Lower bounds from smaller clusters, for ⁹Be p̄ K⁻ π⁻

Four point charges move in continuous three-dimensional space, with H = Σ pᵢ²/2mᵢ + Σᵢ<ⱼ qᵢqⱼ/rᵢⱼ and ħ = 1. Particles 1 to 4 are ⁹Be, p̄, K⁻, π⁻, with charges +4, −1, −1, −1 and masses 79.43, 8.88, 4.672, 1.321 in muon masses, so that energies are in muonic hartree. Only Coulomb forces act, and nothing decays. E is the bottom of the spectrum, at zero total momentum. Labels such as 12 name groups of particles. Bound E by splitting H.

Bounds are rounded outwards (lower ones down, upper ones up). Gaps, and percentages of them, come from the printed numbers.

If H is split into pieces, E is at least the sum of their ground energies. An attraction −g/r with kinetic energy νk²/2, where the momentum k is conjugate to the separation, has the ground energy −g²/(2ν). An isolated pair has ν = 1/mᵢ + 1/mⱼ:
attracting pairs | g | ν | energy alone
12 | 4 | 1/79.43 + 1/8.88 | −63.90
13 | 4 | 1/79.43 + 1/4.672 | −35.30
14 | 4 | 1/79.43 + 1/1.321 | −10.40

Drop the repulsions (23, 24, 34) and divide each particle's kinetic energy equally among its attractions. Rounded down, the pairs get ν₁₂ = 0.1168; ν₁₃ = 0.2182; ν₁₄ = 0.7611, so E ≥ −½[16/0.1168 + 16/0.2182 + 16/0.7611] ≥ −115.67. Better, particle 1 gives all to 12. Then ν₁₂ = 0.1252; ν₁₃ = 0.2140; ν₁₄ = 0.7570, and E ≥ −½[16/0.1252 + 16/0.2140 + 16/0.7570] ≥ −111.85.

At zero total momentum p₁ can be eliminated, and any combination Σcₙpₙ with cⱼ − cᵢ = 1 (and c₁ = 0) is conjugate to the separation of i and j. A semidefinite program picks
k₁₂ = p₂ + 0.065p₃ + 0.085p₄, ν₁₂ = 0.1249
k₁₃ = 0.02p₂ + p₃ + 0.041p₄, ν₁₃ = 0.225
k₁₄ = 0.002p₂ + 0.004p₃ + p₄, ν₁₄ = 0.767
To three decimals, Σνk² is 0.125p₂² + 0.226p₃² + 0.768p₄² + 0.025p₂·p₃ + 0.025p₂·p₄ + 0.026p₃·p₄, and twice the kinetic energy is 0.125p₂² + 0.227p₃² + 0.77p₄² + 0.025p₂·p₃ + 0.025p₂·p₄ + 0.025p₃·p₄. Unrounded, the latter minus the former is positive semidefinite. So E ≥ −½[16/0.1249 + 16/0.225 + 16/0.767] ≥ −110.04.

A triple can also keep part of a repulsion. Each takes a positive part of the kinetic form, which fixes its three ν (rounded here, with their shares of the isolated values; the rest of each is spent in triples that lack that pair). Its energy is at least inf (hφ)/φ for its Hamiltonian h and any φ > 0 (Barta). Here log φ is a polynomial of 255 terms in compactified distances, and Bernstein expansions verify the infimum. With optimized shares:
123: potential −3.68/r₁₂ − 3.52/r₁₃ + 1/r₂₃, with ν₁₂ = 0.1150 (92%), ν₁₃ = 0.1963 (87%), ν₂₃ = 0.2862 (88%). Its pair 12 alone would have −58.88, and the triple is above −77.574.
124: potential −0.32/r₁₂ − 1.72/r₁₄ + 1/r₂₄, with ν₁₂ = 0.01025 (8.2%), ν₁₄ = 0.25887 (34%), ν₂₄ = 0.25693 (30%). Its pair 14 alone would have −5.714, and the triple is above −6.101.
134: potential −0.48/r₁₃ − 2.28/r₁₄ + 1/r₃₄, with ν₁₃ = 0.03030 (13%), ν₁₄ = 0.51039 (66%), ν₃₄ = 0.51678 (53%). Its pair 14 alone would have −5.093, and the triple is above −5.566.
So E ≥ −77.574 − 6.101 − 5.566 ≥ −89.25.

From above, 200 correlated Gaussians give E ≤ −88.96, in ball arithmetic. Relative to that energy:
pieces | E ≥ | gap | seconds
pairs, equal shares | −115.67 | 30% | –
pairs, tuned shares | −111.85 | 26% | –
pairs, mixed momenta | −110.04 | 24% | 0.05
triples | −89.25 | 0.33% | 110
Thus −89.25 ≤ E ≤ −88.96, from the row for triples. Triples close 99% of the gap that pairs leave.

The rest is uncertified. The triples' own trial energies add up to −89.01, so up to about 83% of their gap comes from bounding them, and the rest from the splitting. With the repulsions dropped, the best triples would give about −110. In the Gaussian state the repulsion is 12.0 (23), 2.79 (24) and 2.65 (34), or 83% of the pairs' gap of 21.08. Each triple's mean in that state exceeds its bound. The last column is the loss, relative to |E|, of the best splitting without that triple and its copies.
triple | mean | excess, over all copies | loss without it
123 | −77.408 | 0.166 | 15%
124 | −6.037 | 0.064 | 3.8%
134 | −5.520 | 0.046 | 3.5%

The relaxations' optimal ⟨1/r⟩, beside the Gaussian state's:
pairs | coupling | pairs' optimum | triples' optimum | Gaussians
12 | −4 | 32.0 | 31 | 31.1
13 | −4 | 17.8 | 15 | 14.9
14 | −4 | 5.22 | 2.9 | 2.84
23 | +1 | dropped | 12 | 12.0
24 | +1 | dropped | 2.8 | 2.79
34 | +1 | dropped | 2.7 | 2.65